Frustrating spins 5/2 on a singly bridged pair of triangles

All 6 sites have spin s = 5/2. H = Σ J Sᵢ·Sⱼ over 7 bonds:
J = 3 on 4–6
J = 2 on 1–3, 2–3, 3–4, 5–6
J = x on 1–2, 4–5
As x rises from 0, bound the first point x* at which the ground state's total spin changes.

Bounds are rounded outwards (lower ones down, upper ones up), and the intercepts and slopes of the states' lines are rounded up. Percentages come from the printed bounds.

Write H = A + xB. For x ≤ 0, Lieb–Mattis applies to the sublattices {1,2,4,5} and {3,6}, of spins 4×5/2 = 10 and 2×5/2 = 5, so S = 5. Let E be the lowest energy with S = 5, and F that of the other 15 sectors. Certified diagonalization (0.5 s) gives, at x = 0:
S | multiplets | energy ≥ | slope ⟨B⟩ ≤
1 | 315 | −66.409 | 9.309
2 | 475 | −70.126 | 9.541
3 | 575 | −73.278 | 10.352
4 | 609 | −76.154 | 11.327
5 | 581 | −78.849 | 12.363
6 | 505 | −71.360 | 12.259
7 | 405 | −62.357 | 12.091
8 | 300 | −51.894 | 11.873
The 8 sectors left out have energy ≥ −61.440.

Split B into solvable pieces:
  S₁·S₂ ≥ −(5/2)×(5/2 + 1) = −8.75
  S₄·S₅ ≥ −(5/2)×(5/2 + 1) = −8.75
So B ≥ −8.75 − 8.75 = −17.5. By Weyl, F ≥ −76.154 − 17.5x while E's state at x = 0 gives E ≤ −78.848 + 12.363x, so x* ≥ 2.694/29.863 ≥ 0.0902.

E and F are concave, so they lie above their chords and below their states' lines ⟨A⟩ + x⟨B⟩. The spin holds while one of E's lines is under F's chords, and has changed once one of F's lines is under E's chords. A coarse scan first finds the spin changed at x = 1, so start there.
x = 1: E ≥ −66.543 with line −78.765 + 12.224x, and F ≥ −66.574 (S = 4) with line −73.697 + 7.125x.
  −78.765 + 12.224x minus F's chord is −2.611 at 0 and 0.033 at 1, so x* ≥ 1×2.611/2.644 ≥ 0.9875.
  −73.697 + 7.125x minus E's chord is 5.152 at 0 and −0.029 at 1, so x* ≤ 1×5.152/5.181 ≤ 0.9945.
x = 0.99: E ≥ −66.6647 with line −78.7679 + 12.2256x, and F ≥ −66.6451 (S = 4) with line −73.7018 + 7.1282x.
  [0, 0.99] is safe: at worst, at 0.99, −66.664 < −66.646.
  −78.7679 + 12.2256x minus F's chord is −0.019456 at 0.99 and 0.0317 at 1, so x* ≥ 0.99 + 0.01×0.019456/0.051156 ≥ 0.9938.
  −73.7018 + 7.1282x minus E's chord is 0.019818 at 0.99 and −0.0306 at 1, so x* ≤ 0.99 + 0.01×0.019818/0.050418 ≤ 0.9940.

So 0.9938 ≤ x* ≤ 0.9940. The width is 0.020% of the lower end, and Weyl's bound reached 9.1% of that end. Classical spins start to cant near 1.00. Further diagonalization finds a ground state with S = 4 at x = 0.996 and 1; S = 1 at x = 2 and 3; S = 3 at x = 4; S = 4 at x = 6; S = 5 at x = 10 and 20.